Casimir inequalities for the spin-1 Heisenberg double sawtooth chain

Each cell n ∈ ℤ has spins aₙ, bₙ and cₙ of length 1 (ħ = 1), and

H = Σₙ [4 (aₙ·bₙ + aₙ·cₙ + bₙ·aₙ₊₁ + cₙ·aₙ₊₁) + 3 aₙ·aₙ₊₁].

Bound the ground-state energy per cell, e, in exact rationals by adding angular momenta.

Bounds and percentage ranges are rounded outwards (lower ends down, upper ends up), but a fraction's decimal after ≈ is rounded to the nearest. The gap and percentages come from the printed bounds.

Averaged over n, let x = ⟨aₙ·bₙ + aₙ·cₙ + bₙ·aₙ₊₁ + cₙ·aₙ₊₁⟩/4 and y = ⟨aₙ·aₙ₊₁⟩, so that e = 16x + 3y. A block here is two groups of spins, with one coupling inside each and one between them. The pairs in a group of total length A add up to [A(A + 1) − Σs(s + 1)]/2, and groups of lengths A ≥ B have a scalar product in [−B(A + 1), AB]. A block's lowest level, averaged over its images under the lattice's symmetries, is a linear inequality on the means, and a linear program combines these.

Single bonds give x ≥ −2 and y ≥ −2, so e ≥ −32 − 6 = −38.

Blocks of three spins:
- a₁·(b₁ + c₁) ≥ −1×(2 + 1), so x ≥ −3/2 (the last optimum had −2).
- With a₁ + a₂ of length 0, 1 or 2, 2 b₁·(a₁ + a₂) + a₁·a₂ is at least 0 − 2 = −2, −4 − 1 = −5 or −6 + 1 = −5, so 4x + y ≥ −5 (was −10).
Then e = 4x + 3(4x + y) ≥ −6 − 15 = −21. An optimal point is x = −3/2, y = 1.

Blocks of four spins:
- a₂·(b₁ + c₁ + b₂) ≥ −1×(3 + 1), so x ≥ −4/3 (was −3/2).
- With a₁ + a₂ of length 0, 1 or 2, 2 (a₁ + a₂)·(b₁ + c₁) + 3 a₁·a₂ is at least 0 − 6 = −6, −6 − 3 = −9 or −12 + 3 = −9, so 8x + 3y ≥ −9.
Then e = 8x + (8x + 3y) ≥ −32/3 − 9 = −59/3 ≈ −19.6667. An optimal point is x = −4/3, y = 5/9.

Blocks of five spins:
- a₂·(b₁ + c₁ + b₂ + c₂) ≥ −1×(4 + 1), so x ≥ −5/4 (was −4/3).
Then e = 8x + (8x + 3y) ≥ −10 − 9 = −19. An optimal point is x = −5/4, y = 1/3. Such blocks of six gain nothing in x and y alone.

Bring in the uncoupled p = ⟨bₙ·cₙ⟩, q = ⟨bₙ·cₙ₊₁ + cₙ·bₙ₊₁⟩/2, r = ⟨bₙ·bₙ₊₁ + cₙ·cₙ₊₁⟩/2 and t = ⟨aₙ·bₙ₊₁ + aₙ·cₙ₊₁ + bₙ·aₙ₊₂ + cₙ·aₙ₊₂⟩/4, which must cancel in the end:
- With a₁ + b₁ + c₁ + b₂ + c₂ of length 0, 1, 2, 3, 4 or 5, 4 a₂·(a₁ + b₁ + c₁ + b₂ + c₂) + a₁·b₁ + a₁·c₁ + a₁·b₂ + a₁·c₂ + b₁·c₁ + b₁·b₂ + b₁·c₂ + c₁·b₂ + c₁·c₂ + b₂·c₂ is at least −5, −12, −14, −15, −15 or −14, so 9x + 2y + p + q + r + t ≥ −15/2.
- With a₁ + b₁ + c₁ of length 0, 1, 2 or 3, −2 b₂·(a₁ + b₁ + c₁) + a₁·b₁ + a₁·c₁ + b₁·c₁ is at least 0 − 3 = −3, −2 − 2 = −4, −4 + 0 = −4 or −6 + 3 = −3, so 2x + p − 2q − 2r − 2t ≥ −4.
- b₁·c₁ ≤ 1×1, so p ≤ 1.
Then e = x + (3/2)(9x + 2y + p + q + r + t) + (3/4)(2x + p − 2q − 2r − 2t) − (9/4)p ≥ −5/4 − 45/4 − 3 − 9/4 = −71/4 = −17.75. An optimal point is x = −5/4, y = 3/4, p = 1, q = 1, r = 1, t = −3/4.

All two-group blocks of up to six among seven consecutive spins (ordered a₁, b₁, c₁, a₂, …), with 9 unknowns, give e ≥ −1419/80 = −17.7375 from 7 inequalities, a separate certificate that is not printed. The uncoupled p, q, r and t were picked with hindsight, by trying subsets of the means in this program's certificate.

From above, take products of blocks in which two groups at full length are coupled to their least total spin. The projection theorem gives the moments, and a bond between blocks has their product. Periods of 1, 2 and 3 cells were searched.
- Single spins, repeated every cell: point a₁ up and b₁, c₁ down. Then x = −1 and y = 1, so e ≤ −13.
- Pairs: nothing lower was found.
- Up to five spins, repeated every two cells: couple b₁ + c₁ + b₂ + c₂ (spin 4) with a₂ to total spin 3, pointing down, so that, for example, ⟨b₁·a₂⟩ = −5/4, ⟨bᶻ₁⟩ = −15/16 and ⟨aᶻ₂⟩ = 3/4; point a₁ up. Then x = (−4×15/16 − 4×5/4)/8 = −35/32 and y = 3/4, so e ≤ −61/4 = −15.25.

Numerically, locally translation-invariant density matrices on 7 spins certify e ≥ −17.294 (0.5 s for the best cluster tried), and a matrix-product state of bond dimension 32 certifies e ≤ −17.218 (0.7 s). The gap between the rational bounds −1419/80 (from all two-group blocks) and −61/4 is 2.49, about 14% of |e| ≈ 17.218. By the numerical bounds, the rational lower bound's own error is 17 to 21% of that gap.

The matrix-product state has x = −1.2098, y = 0.7127, p = 1.0000, q = 0.8522, r = 0.8522 and t = −0.6113 (uncertified). Its excess over −71/4 is the sum of each inequality's slack times its multiplier:

inequality | slack | multiplier | product
x ≥ −5/4 | 0.0402 | 1 | 0.0402
9x + 2y + p + q + r + t ≥ −15/2 | 0.1303 | 3/2 | 0.1955
2x + p − 2q − 2r − 2t ≥ −4 | 0.3942 | 3/4 | 0.2957
p ≤ 1 | 0.0000 | 9/4 | 0.0000

These products, from the rounded means, add up to 0.5314.

With coupling J on the y bonds, e = 16x + Jy. Keep to coupled pairs. Other blocks then matter too:
- With a₁ + a₂ of length 0, 1 or 2, (a₁ + a₂)·(b₁ + c₁) + 3 a₁·a₂ is at least 0 − 6 = −6, −3 − 3 = −6 or −6 + 3 = −3, so 4x + 3y ≥ −6.
- a₂·(a₁ + a₃) ≥ −1×(2 + 1), so y ≥ −3/2.

J | optimal x, y | e ≥
0 to 6 | −5/4, 1/3 | −20 + (1/3)J
6 to 12 | −3/4, −1 | −12 − J
12 to 16 | −3/8, −3/2 | −6 − (3/2)J